Critical couplings of the tail 1/r⁴ + 1/r⁶ + 2/r⁸ outside a hard core in four dimensions, from Birman–Schwinger traces

In the continuum in four dimensions, H = −∇² − g v(r) (ħ = 1, mass ½), with v(r) = 1/r⁴ + 1/r⁶ + 2/r⁸ outside a hard core at r = 1, where the wavefunction vanishes. Bound states with ℓ = 0 appear at couplings g₁ < g₂ < …. Bound the first two from the sums Tₙ = Σⱼ gⱼ⁻ⁿ, then repeat for ℓ = 1 and for ℓ = 2.

Bounds are rounded outwards (lower ones down, upper ones up). Percentages come from the printed numbers.

At zero energy the decaying radial function is f/r², with f″ − f′/r = −g v f and f(∞) = 1. It fits the core when the Jost function D(g) = f(1) vanishes. In f = Σ(−g)ⁿfₙ, with f₀ = 1, the step from v fₙ to fₙ₊₁ turns r^(−p) into r^(2−p)/((p − 2)p). With D = Σ(−g)ⁿdₙ:

v f₀ = 1/r⁴ + 1/r⁶ + 2/r⁸
f₁ = 1/(8r²) + 1/(24r⁴) + 1/(24r⁶)
d₁ = 1/8 + 1/24 + 1/24 = 5/24 ≈ 0.2083333
v f₁ = 1/(8r⁶) + 1/(6r⁸) + 1/(3r¹⁰) + 1/(8r¹²) + 1/(12r¹⁴)
f₂ = 1/(192r⁴) + 1/(288r⁶) + 1/(240r⁸) + 1/(960r¹⁰) + 1/(2016r¹²)
d₂ = 1/192 + 1/288 + 1/240 + 1/960 + 1/2016 = 29/2016 ≈ 0.01438492
v f₂ = 1/(192r⁸) + 5/(576r¹⁰) + 13/(720r¹²) + 7/(576r¹⁴) + 199/(20160r¹⁶) + 13/(5040r¹⁸) + 1/(1008r²⁰)
f₃ = 1/(9216r⁶) + 1/(9216r⁸) + 13/(86400r¹⁰) + 1/(13824r¹²) + 199/(4515840r¹⁴) + 13/(1451520r¹⁶) + 1/(362880r¹⁸)
d₃ = 100711/203212800 ≈ 0.0004955938
d₄ ≈ 0.00001023461, d₅ ≈ 1.408290×10⁻⁷, d₆ ≈ 1.383703×10⁻⁹

Decimals are shown rounded, and later steps use unrounded values. D is the determinant Π(1 − g/gⱼ) of a positive kernel, so T₁ = d₁, T₂ = d₁T₁ − 2d₂, and so on by Newton's identities:

T₂ = 25/576 − 29/1008 = 59/4032 ≈ 0.01463294
T₃ = 295/96768 − 145/48384 + 100711/67737600 = 11579/7526400 ≈ 0.001538451
T₄ ≈ 0.00032051069 − 0.00021049363 + 0.00010324870 − 0.00004093845 ≈ 0.0001723273
T₅ ≈ 0.00001959495, T₆ ≈ 2.237088×10⁻⁶

Positivity means Tₙ^(−1/n) < g₁ < Tₙ₋₁/Tₙ. By Bonferroni's inequalities, the first zero of D cut off at order n is a lower bound for odd n and an upper one for even n. A validated node count gives 8.745140 < g₁ < 8.745141, and brackets give each printed bound's relative error, from the middle of that interval.

n | Tₙ^(−1/n) | Tₙ₋₁/Tₙ | zero at order n
1 | 4.80 (45%) | none | 4.80 (45%)
2 | 8.26 (5.5%) | 14.24 (63%) | none
3 | 8.662 (0.95%) | 9.52 (8.9%) | 8.00 (8.5%)
4 | 8.727 (0.21%) | 8.93 (2.1%) | 8.91 (1.9%)
5 | 8.7412 (0.045%) | 8.795 (0.57%) | 8.732 (0.15%)
6 | 8.74418 (0.011%) | 8.760 (0.17%) | 8.74596 (0.0094%)

Four traces also define a 2×2 Ritz problem, (T₁ − gT₂)(T₃ − gT₄) = (T₂ − gT₃)², or g² − 86.48280g + 687.1612 = 0. Its roots G₁ ≈ 8.8516 and G₂ ≈ 77.631 give g₁ ≤ 8.86, 1.6 times closer than T₃/T₄, and g₂ ≤ 77.7. Taking G₂⁻⁴ ≈ 2.75×10⁻⁸ out of T₄ raises that trace's bound from 8.72793 to g₁ ≥ 8.72828, which removes 2.0% of its error. Taking G₁⁻² ≈ 0.012763 out of T₂ gives g₂ ≥ 23.1, which is 22% below the node count's g₂ ≈ 29.742.

For ℓ = 1, the divisor is (p − 2)(p + 2):
v f₀ = 1/r⁴ + 1/r⁶ + 2/r⁸
f₁ = 1/(12r²) + 1/(32r⁴) + 1/(30r⁶)
d₁ = 1/12 + 1/32 + 1/30 = 71/480 ≈ 0.1479167
v f₁ = 1/(12r⁶) + 11/(96r⁸) + 37/(160r¹⁰) + 23/(240r¹²) + 1/(15r¹⁴)
f₂ = 1/(384r⁴) + 11/(5760r⁶) + 37/(15360r⁸) + 23/(33600r¹⁰) + 1/(2880r¹²)
d₂ = 1/384 + 11/5760 + 37/15360 + 23/33600 + 1/2880 = 12829/1612800 ≈ 0.007954489
d₃ ≈ 0.0002248052, d₄ ≈ 3.938442×10⁻⁶
T₂ = 5041/230400 − 12829/806400 = 9629/1612800 ≈ 0.005970362
T₃ = 683659/774144000 − 910859/774144000 + 80402599/119218176000 ≈ 0.0003809302
T₄ ≈ 0.00005634592 − 0.00004749118 + 0.00003325244 − 0.00001575377 ≈ 0.00002635341
Then g² − 132.7560g + 1692.396 = 0, so 13.957 ≤ g₁ ≤ 14.29 and, from T₂, 30.5 ≤ g₂ ≤ 118.5.

For ℓ = 2, the divisor is (p − 2)(p + 4):
v f₀ = 1/r⁴ + 1/r⁶ + 2/r⁸
f₁ = 1/(16r²) + 1/(40r⁴) + 1/(36r⁶)
d₁ = 1/16 + 1/40 + 1/36 = 83/720 ≈ 0.1152778
v f₁ = 1/(16r⁶) + 7/(80r⁸) + 8/(45r¹⁰) + 7/(90r¹²) + 1/(18r¹⁴)
f₂ = 1/(640r⁴) + 7/(5760r⁶) + 1/(630r⁸) + 7/(14400r¹⁰) + 1/(3888r¹²)
d₂ = 1/640 + 7/5760 + 1/630 + 7/14400 + 1/3888 = 13903/2721600 ≈ 0.005108392
d₃ ≈ 0.0001230780, d₄ ≈ 1.881520×10⁻⁶
T₂ = 6889/518400 − 13903/1360800 = 6689/2177280 ≈ 0.003072182
T₃ = 555187/1567641600 − 1153949/1959552000 + 222848303/603542016000 ≈ 0.0001345043
T₄ ≈ 0.000015505359 − 0.000015693909 + 0.000014188163 − 7.526082×10⁻⁶ ≈ 6.473531×10⁻⁶
Then g² − 185.3835g + 3377.245 = 0, so 19.82 ≤ g₁ ≤ 20.49 and, from T₂, 38.1 ≤ g₂ ≤ 165.

In these two cases node counts give g₁ ≈ 14.008 and 19.935, and g₂ ≈ 41.026 and 52.846, so g₂/g₁ goes from 3.40 to 2.93 and 2.65. Bargmann's 1/T₁ now falls short of g₁ by 52% and 56%, and T₂^(−1/2) by 7.6% and 9.5%. Since 20.49 < 23.1, the first ℓ = 2 level binds before the second ℓ = 0 level.